Deep tunnelling of CD₃ in 5-methylthiazole

The CD₃ group of 5-methylthiazole (SMILES Cc1cncs1) turns about its C–C bond. In cm⁻¹, on 2π-periodic functions,

H = −2.83 d²/dφ² + V, V = 285(1 − cos 3φ)/2 − 8(1 − cos 6φ)/2.

V was fitted to MP2/def2-TZVP energies along a relaxed scan, and F = 2.83 comes from the reduced moment of inertia; the rounded numbers define H.

The ground state, of energy E₀, has period 2π/3. The lowest level whose state gains a phase exp(2πi/3) over that angle lies higher by δ. Bound δ without subtracting two energies. All claims are about this model, not about experiment.

Bounds on E₀, δ and the integrals M and R are rounded outwards (lower ones down, upper ones up), but the tabulated q± and ψ± to the nearest. Ratios, percentages and bounds on δ come from the printed numbers.

Put θ = 3φ, let ψ be the ground state, and write M = ∫ψ² dθ and R = ∫ψ⁻² dθ over one period. Write the other state as fψ, with f(θ + 2π) = exp(2πi/3)f(θ). Then δ = min 25.47∫ψ²|f′|²/∫ψ²|f|². Over any period f changes by √3|f|, so by Cauchy–Schwarz 3|f|² ≤ R∫ψ²|f′|², and δ ≥ 76.41/(MR). Since 4·8 < 285, V rises all the way from θ = 0 to π, and ψ falls. Now try f = 1 + (exp(2πi/3) − 1)t, with t(θ) = R⁻¹∫₀^θ ψ⁻². It has |f|² = 1 − 3t(1 − t), and ψ²t ≤ θ/R up to π, so ∫ψ²|f|² ≥ M − 3π²/R and δ ≤ 76.41/(MR − 3π²).

A rough E₀ is enough. With c = cos θ, exp(1.46c) has local energy 80.20815 − 105.3138c + 62.29185c² ≥ 35.6, which is Barta's lower bound. The state cos^6(θ/2) has ⟨c⟩ = 6/7 and energy 25.47·6²/44 + 285/14 − 8·13/(7·8) ≈ 20.84 + 20.36 − 1.86. So 35.6 ≤ E₀ ≤ 39.4.

Start at the barrier top with ψ = 1, ψ′ = 0, and follow ψ″ = qψ, q = (V − E₀)/25.47, into the well. By Sturm's comparison a larger q makes ψ larger. On 6 steps of 30°, use q₊ = (max V − 35.6)/25.47 or q₋ = (min V − 39.4)/25.47, with values of ψ± at each step's end:

θ | V | q₋ | q₊ | ψ₋ | ψ₊
180° to 150° | 285.0 to 263.9 | 8.815 | 9.792 | 2.47 | 2.67
150° to 120° | 263.9 to 207.8 | 6.610 | 8.964 | 9.75 | 12.6
120° to 90° | 207.8 to 134.5 | 3.734 | 6.759 | 30.7 | 52.7
90° to 60° | 134.5 to 65.3 | 1.015 | 3.883 | 68.9 | 169
60° to 30° | 65.3 to 17.1 | −0.8759 | 1.164 | 105 | 388
30° to 0° | 17.1 to 0.0 | −1.547 | −0.7267 | held | 608

The first entries are cosh(2.969π/6) and cosh(3.129π/6). ψ₋ is held constant from the step on which it would turn down, since the true ψ keeps rising. Integrating exactly, M ≤ 2∫ψ₊² ≤ 368000 and R ≤ 2∫ψ₋⁻² ≤ 0.679, which already proves δ ≥ 0.000305 cm⁻¹. The table refines the steps, and its starred rows use 39.014 ≤ E₀ ≤ 39.015, from 9 plane waves and a Schur complement.

steps | M | R | δ | upper/lower | time
6 | [22800, 368000] | [0.640, 0.679] | [0.000305, 0.00525] | 17 | 2 ms
20 | [63400, 164000] | [0.642, 0.654] | [0.000712, 0.00188] | 2.6 | 3 ms
100 | [86900, 122000] | [0.6441, 0.6505] | [0.000962, 0.00137] | 1.42 | 10 ms
500 | [92500, 115000] | [0.6445, 0.6500] | [0.00102, 0.00129] | 1.26 | 40 ms
2500 | [93600, 114000] | [0.6446, 0.6499] | [0.00103, 0.00127] | 1.23 | 200 ms
2500* | [95410, 96010] | [0.649269, 0.649316] | [0.0012256, 0.0012341] | 1.0069 | 200 ms
20000* | [95669, 95748] | [0.6492889, 0.6492960] | [0.0012290, 0.0012307] | 1.0014 | 1.5 s

At 2500 steps the rough E₀ accounts for 97% of ln(upper/lower). In the end E₀ is known to 0.001 cm⁻¹ and δ to 1.7×10⁻⁶, or 0.14% of itself; subtraction would need both levels to 8 digits (uncertified, it gives 0.0012297). Half a tunnelling period of the CD₃ group in 5-methylthiazole is about 1.4×10⁻⁸ s. Mathieu's deep-well formula 152.82·√(2/π)·s^(3/4)·exp(−4√s), with s = 285/25.47 ≈ 11.1896 and the term −8(1 − cos 6φ)/2 ignored, gives 0.00115, or 0.936 times the lower bound.

Gaps and ratios use the printed bounds unless stated. Intermediate decimals and uncertified values are each rounded from full precision. The final bounds are the row with 20000 steps, and the worked staircase is the first row.